Bounds on the lowest ²Σu⁺ and ⁴Σu⁺ levels of He₂H₂³⁺ (line with spacings R, 2R and R, R = 1.5 bohr)

Three electrons move in the continuum around fixed nuclei: H(1), He(1), He(2) and H(2) lie on a line in that order, with spacings R, 2R and R, where R = 1.5. In atomic units Ĥ = h₁ + h₂ + h₃ + 1/r₁₂ + 1/r₁₃ + 1/r₂₃, with h = −∇²/2 − 1/r_H(1) − 2/r_He(1) − 2/r_He(2) − 1/r_H(2). Energies omit the nuclear repulsion, 2·2/1.5 + 4/3 + 2·2/4.5 + 1/6 ≈ 5.056. The point group is D∞h, of whose rotations about the z axis only multiples of 45° are used to sort the states. In each of the sectors ²Σu⁺ (transforming like z) and ⁴Σu⁺, the levels are E₀ ≤ E₁ ≤ …, with each multiplet counted once. Enclose E₀.

Bounds are rounded outwards (lower ones and ρ down, upper ones up). Percentage gaps come from the printed numbers.

The simplest bound unites the centres. With the hydrogen-like g_A = −∇²/2 − 6/r_A, h = (1/6)g_H(1) + (1/3)g_He(1) + (1/3)g_He(2) + (1/6)g_H(2), so dropping the repulsion and filling each g's shells gives at least −40.5 for doublets (1s² 2s) and −27 for quartets (1s 2s 2p). The states of h below −0.94 are counted by the eigenvalues above 1 of its Birman–Schwinger kernel. Expanding that in 2024 Sturmians, with a bound on the rest, shows that eigenvalue number 24 is at most 0.978, so there are only 23: 5×σg + 4×σu + 3×πu + 2×πg + δg + δu. Gaussian orbitals |i⟩ approximate those, and 2×σg + 3×σu + 2×πu + πg more allow for correlation. Bounds on their residuals prove h ≥ Σ eᵢ|i⟩⟨i| − 0.94(1 − P), where P projects on all 34. These are the main ones used below, with their radius about the centre of charge, their mean inverse distance from each kind of centre (which shows where they sit) and their e:

orbital | √⟨r²⟩ | ⟨1/r_H(1)⟩ | ⟨1/r_He(1)⟩ | e
1σg | 1.75 | 0.46 | 1.15 | −3.591
1σu | 1.80 | 0.47 | 1.18 | −3.535
2σg | 2.52 | 0.61 | 0.53 | −2.178
2σu | 3.06 | 0.72 | 0.52 | −2.014
1πu | 2.3 | 0.34 | 0.49 | −1.838
3σg | 2.6 | 0.40 | 0.60 | −1.758
1πg | 2.7 | 0.38 | 0.48 | −1.626
4σg | 3.2 | 0.37 | 0.40 | −1.281
1δg | 3.2 | 0.27 | 0.34 | −1.216
5σg | 4.9 | 0.31 | 0.28 | −1.023

Without repulsion a configuration has its bare energy, the sum of its e. Bazley's projection restores part of the repulsion: by Cauchy–Schwarz, 1/r₁₂ is at least the operator that is (Q r₁₂ Q)⁻¹ on a set Q of orbital pairs and 0 elsewhere. One use of it is to split Ĥ into pairs, as half the sum of hᵢ + hⱼ + 2/rᵢⱼ. Each term is then above −6.492 (³Σu⁺) as a triplet and −6.494 (¹Σg⁺) as a singlet. That gives (3/4)(−6.492 − 6.494) ≥ −9.740 for doublets, which have on average 3/2 pairs of each kind, and (3/2)(−6.492) ≥ −9.738 for quartets, whose three pairs are all triplets. With the three projected repulsions kept together, a state with an electron outside P is only known to lie above the other two electrons' bound plus that electron's −0.94. That is a ceiling on the bounds, at −6.810 − 0.94 = −7.750 for doublets and −6.806 − 0.94 = −7.746 for quartets. With all pairs in Q, the sectors with the lowest bounds are:

sector | lowest configuration | bare | configurations | E₀ ≥
²Σu⁺ | (1σg)² 1σu | −3.591 − 3.591 − 3.535 = −10.717 | 995 | −9.059
²Σg⁺ | 1σg (1σu)² | −3.591 − 3.535 − 3.535 = −10.661 | 995 | −8.993
²Πu | (1σg)² 1πu | −3.591 − 3.591 − 1.838 = −9.020 | 1300 | −7.823
²Πg | 1σg 1σu 1πu | −3.591 − 3.535 − 1.838 = −8.964 | 1292 | −7.795
²Δg | (1σg)² 1δg | −3.591 − 3.591 − 1.216 = −8.398 | 777 | ceiling
⁴Σu⁺ | 1σg 1σu 2σg | −3.591 − 3.535 − 2.178 = −9.304 | 413 | −8.140
⁴Σg⁺ | 1σg 1σu 2σu | −3.591 − 3.535 − 2.014 = −9.140 | 413 | −8.045
⁴Πg | 1σg 1σu 1πu | −3.591 − 3.535 − 1.838 = −8.964 | 613 | −7.829
⁴Πu | 1σg 1σu 1πg | −3.591 − 3.535 − 1.626 = −8.752 | 595 | ceiling
⁴Δu | 1σg 1σu 1δg | −3.591 − 3.535 − 1.216 = −8.342 | 352 | ceiling

The next bare energies in ²Σu⁺ are 1σg 1σu 2σg at −9.304, (1σg)² 2σu at −9.196 and (1σu)² 2σu at −9.084. The next bare energies in ⁴Σu⁺ are 1σg 1σu 3σg at −8.884, 1σg 1σu 4σg at −8.407 and 1σg 1σu 5σg at −8.149. With Q limited to pairs of the lowest orbitals (59 s in all), the ceiling and the first two levels' bounds are:

orbitals | ²Σu⁺ ceiling | E₀ ≥ | E₁ ≥ | ⁴Σu⁺ ceiling | E₀ ≥ | E₁ ≥
2 | −7.763 | −9.179 | −8.998 | −7.759 | −8.998 | −8.578
3 | −7.755 | −9.167 | −8.830 | −7.752 | −8.571 | −8.269
4 | −7.754 | −9.159 | −8.569 | −7.750 | −8.569 | −8.174
7 | −7.754 | −9.137 | −8.126 | −7.750 | −8.172 | −8.092
11 | −7.753 | −9.124 | −8.115 | −7.748 | −8.163 | −7.832
23 | −7.752 | −9.118 | −8.106 | −7.748 | −8.155 | −7.812
28 | −7.751 | −9.093 | −8.094 | −7.747 | −8.146 | −7.795
34 | −7.750 | −9.059 | −8.086 | −7.746 | −8.140 | −7.785

For a normalized ψ of K symmetrized correlated Gaussians, λ = ⟨Ĥ⟩ is an upper bound and r = (Ĥ − λ)ψ is the residual. If λ < ρ ≤ E₁, then (Ĥ − E₀)(Ĥ − ρ) ≥ 0, which gives Temple's E₀ ≥ λ − ‖r‖²/(ρ − λ). Even with half its kinetic energy, h is certified to stay above −6.8. So with T the electrons' kinetic energy and any s > 0, Ĥ + c ≥ (T + s)/2 for c = 20.4 + s/2. Dividing the product by Ĥ + c discounts the residual's short wavelengths, and gives the weighted bound E₀ ≥ λ − μ(ρ + c)/(ρ − λ) for a certified μ ≥ 2⟨r|(T + s)⁻¹|r⟩. Both norms are rounded up far enough to cover the rounding of λ.

²Σu⁺ has ρ = −8.086, s = 5 and c = 22.9:

K | λ | ‖r‖² | μ | Temple's bound | weighted bound | seconds
4 | −8.832 | 9.68 | 0.204 | −21.9 | −12.884 | 0.3
8 | −8.918 | 7.31 | 0.0928 | −17.71 | −10.571 | 0.7
16 | −8.961 | 5.23 | 0.0367 | −14.94 | −9.583 | 1.6
32 | −8.977 | 2.65 | 0.0115 | −11.96 | −9.169 | 4.9
64 | −8.9816 | 1.73 | 0.00333 | −10.92 | −9.0367 | 18
128 | −8.9830 | 0.933 | 0.000787 | −10.03 | −8.9960 | 64
256 | −8.98332 | 0.433 | 0.000154 | −9.466 | −8.98587 | 310

In the last row ρ − λ = 0.89732, so the weighted bound subtracts 0.000154·14.814/0.89732 ≤ 0.00255.

⁴Σu⁺ has ρ = −7.785, s = 5 and c = 22.9:

K | λ | ‖r‖² | μ | Temple's bound | weighted bound | seconds
2 | −7.606 | 10.2 | 0.542 | no bound | no bound | 0.1
4 | −7.873 | 9.55 | 0.271 | −116.4 | −54.421 | 0.2
8 | −8.026 | 7.07 | 0.127 | −37.4 | −15.992 | 0.5
16 | −8.084 | 4.53 | 0.0495 | −23.3 | −10.587 | 1.5
32 | −8.108 | 3.18 | 0.0159 | −17.96 | −8.853 | 4.8
64 | −8.114 | 1.49 | 0.00401 | −12.65 | −8.299 | 20
128 | −8.1166 | 0.877 | 0.000858 | −10.77 | −8.1558 | 80

In the last row ρ − λ = 0.3316, so the weighted bound subtracts 0.000858·15.115/0.3316 ≤ 0.0392.

Here are the lower bounds together. In brackets is each one's gap to the best upper bound, relative to the ionization energy (the ion's ground energy, from a separate trial function, less this level's upper bound: −6.807 + 8.983 = 2.176 for ²Σu⁺) and the mean electron repulsion (1.126 for ⁴Σu⁺).

method | ²Σu⁺ | ⁴Σu⁺
united centres | −40.5 (1448%) | −27 (1677%)
bare | −10.717 (80%) | −9.304 (105%)
pairs | −9.740 (35%) | −9.738 (144%)
Bazley, 34 orbitals | −9.059 (3.5%) | −8.140 (2.1%)
Temple | −9.466 (22%) | −10.77 (236%)
weighted | −8.98587 (0.12%) | −8.1558 (3.5%)
E₀ ∈ | [−8.98587, −8.98332] | [−8.140, −8.1166]

⁴Σu⁺ − ²Σu⁺ is in [0.84332, 0.86927], and the first row whose bound on ⁴Σu⁺ proves that order is "Bazley, 34 orbitals". Adding at least 5.055 for the centres puts ²Σu⁺ above −3.931, at least 0.916 above separated ground-state He + He⁺ + H⁺ + H⁺ (at most −(2 − 5/16)² − 2 ≤ −4.847, by a screened 1s² trial function). Adding at least 5.055 for the centres puts ⁴Σu⁺ above −3.085, at least 1.415 above separated ground-state He⁺ + He⁺ + H + H⁺ (−2 − 2 − 1/2 = −4.5). With only ²Σg⁺ ≥ −8.993 from Bazley's projection, this does not prove ²Σu⁺ to be the lowest doublet. The lowest quartet is ⁴Σu⁺, as the same methods give ⁴Σg⁺ ≥ −8.045, ⁴Πg ≥ −7.829 and at least −7.746 in every other sector. The last trial functions have these means, which are not bounds (Σ runs over the electrons or their pairs, and equivalent centres are averaged):

state | kinetic energy | r₁₂ | Σ1/rᵢⱼ | Σ1/r_H(1) | Σ1/r_He(1)
²Σu⁺ | 4.910 | 2.73 | 1.581 | 1.430 | 3.153
⁴Σu⁺ | 4.864 | 3.26 | 1.126 | 1.579 | 2.737